Weighted cluster bounds for the periodic Anderson model on the dimerized chain at n = 15/8

Spin-½ electrons move on an infinite one-dimensional lattice with sites A and B in each cell. Each site i also has a second orbital, labelled i′. Each cell's bonds, with the far end's cell offset in brackets, are of two types:
  α (strong): A–B, with t = 1
  β (weak): B–A(1), with t = 0.7
Each site has two bonds.

  H = −Σ_bonds t T_ij + Σ_sites [U₂ d_i′ + ε′ n_i′ − v T_ii′],

with T_ij = Σ_σ (c†_iσ c_jσ + h.c.), n_i = n_i↑ + n_i↓ and d_i = n_i↑ n_i↓. Here U₂ = 4, ε′ = −2 and v = 1. There are n = 15/8 electrons per site, or 15/4 per cell, and e is the ground-state energy per site. How well do clusters of 2 to 4 sites, and stars, bound e from below?

Bounds are rounded outwards (lower ones down, upper ones up), and levels are rounded down unless marked “about”. Unless stated otherwise, gaps and percentages come from the printed numbers.

Single bonds. Sharing each site's terms equally among its bonds writes H − μ Σ (n_i + n_i′), with μ = −0.7, as a sum of two-site operators h.
  α, 1 per cell: h = −T_12 − 0.5(T_11′ + T_22′) + 2(d_1′ + d_2′) − 0.65(n_1′ + n_2′) + 0.35(n_1 + n_2). With N = 0 to 8 electrons the lowest levels are 0, −1.15, −2.2175, −2.7916, −2.9238, −2.0916, −0.8175, 0.95 and 2.8.
  β, 1 per cell: h = −0.7 T_12 − 0.5(T_11′ + T_22′) + 2(d_1′ + d_2′) − 0.65(n_1′ + n_2′) + 0.35(n_1 + n_2). The levels are 0, −0.5 − 0.05√109 ≥ −1.0221, −1.9397, −2.4127, −2.4257, −1.7127, −0.5397, 1.6 − 0.05√109 ≥ 1.0779 and 2.8.
A cell has ⟨Σ (n_i + n_i′)⟩ = 3.75, so e ≥ [−2.9238 − 2.4257 − 0.7 × 3.75]/2 ≥ −3.9873.

Stars. Give each site its own terms, with μ = −0.2, and half of each of its bonds. Its neighbours then enter through a single orbital 2, with hopping ½√(Σt²).
  Σt² = 1² + 0.7², so h = −√0.3725 T_12 − T_11′ + 4 d_1′ − 1.8 n_1′ + 0.2 n_1, with lowest levels 0, −2.2399, −3.2229, −3.3324, −3.1276, −1.8359 and 0.8 for N = 0 to 6.
So e ≥ [2 × (−3.3324) − 0.2 × 3.75]/2 = −3.7074.

Upper bounds come from trial states. Uncorrelated sites, filled at random so as to minimize just the on-site terms, have energy about −3.1333. A Hartree–Fock state (local spins up to 0.41 per orbital, a net spin of 0.12 per site) gives e ≤ −3.4751. Matrix-product states of bond dimension 16, 40 and 100 give e ≤ −3.5883, −3.5926 and −3.5930. A gap is the distance from a lower bound to −3.5930, relative to the energy −3.1333 + 3.5930 = 0.4597 gained over the uncorrelated sites.

Anderson's clusters. Averaging a ground state over the lattice's symmetries keeps its energy and gives equivalent terms equal means. All sites are equivalent. So if a cluster operator h has the same total coefficient, for each type of term, as one cell of H − μ Σ (n_i + n_i′), then 2e − 3.75μ = ⟨h⟩, which is at least the lowest level λ of h over all sectors of particle number and Sᶻ. Each bound has its own best μ, and a cluster's means refer to a mixture of the lowest states of h with the right density. The table gives the lower bound on e when each total is shared equally, and when the shares are optimized. Sites are named by position, so B1 is site B of cell 1.
row | sites | bonds | largest sector | equal weights | optimized | gap | seconds
(a) | A0 B0 A1 | 1α 1β | 400 | −3.7669 | −3.6831 | 20% | 0.7
(b) | A0 B0 A1 B1 | 2α 1β | 4900 | −3.6974 | −3.6479 | 12% | 11
Optimized, (a) with 3 sites beats every equal-weight row.

Number the sites as listed, from 1. Row (a) has bonds α 12, β 23. In its certificate, at μ = −0.39, h is the sum over rows of the coefficient times the average of the operators.
operators | equal share | mean at equal shares (uncertified) | optimized coefficient, rounded
T_ii′, total −2:
  T_11′ | 1/3 | 1.13 | −0.26
  T_22′ | 1/3 | 0.84 | −1.65
  T_33′ | 1/3 | 1.42 | −0.09
d_i′, total 8:
  d_1′ | 1/3 | 0.07 | 1.05
  d_2′ | 1/3 | 0.05 | 6.59
  d_3′ | 1/3 | 0.10 | 0.36
n_i′, total −3.22:
  n_1′ | 1/3 | 0.96 | −0.33
  n_2′ | 1/3 | 0.97 | −2.78
  n_3′ | 1/3 | 0.96 | −0.11
n_i, total 0.78:
  n_1 | 1/3 | 0.92 | 0.23
  n_2 | 1/3 | 0.93 | 0.51
  n_3 | 1/3 | 0.88 | 0.04
The terms that leave no choice add −T_12 − 0.7 T_23.
With 0, 1, 2, … electrons the lowest levels are about 0.00, −3.53, −5.18, −5.62, −5.80, −5.905, −5.904, −5.73, −5.45, −4.79, −3.91, −1.43, 3.12. The proved minimum gives e ≥ [−5.9048 − 0.39 × 3.75]/2 ≥ −3.6837. A separate certificate, not shown, has less rounded coefficients, and its own minimum over all particle numbers gives −3.6831. Equal weights let ⟨T_33′⟩ exceed ⟨T_22′⟩ by 0.58, and the optimum brings both to about 1.11.

Reweighting (a) gains 0.0838, or 48% of its gap at equal weights. By the unrounded bounds of separate runs, reweighting only T_ii′ gives 45% of that gain, only d_i′ gives 5% and only n_i′ with n_i gives 1%. Reweighting all but T_ii′ gives 13%, all but d_i′ gives 57% and all but n_i′ with n_i gives 49%.

The gap 0.0901 of (a) splits among the terms of H by the difference of their uncertified means:
term | coefficient per site | mean in the bound | in the best trial state | part of the gap
T_ii′ | −1 | 1.1134 | 1.2403 | −0.127
T_ij on α bonds | −0.5 | 1.1767 | 1.0511 | 0.063
T_ij on β bonds | −0.35 | 0.9523 | 0.6637 | 0.101
d_i′ | 4 | 0.0746 | 0.0831 | 0.034
n_i′ | −2 | 0.9733 | 0.9636 | 0.019

Result: −3.6479 ≤ e ≤ −3.5930, a gap of 12%. The lower bound comes from row (b), by a separate certificate that is not shown. The best mean-field energy found, −3.4751, is too high by 0.1179 to 0.1728.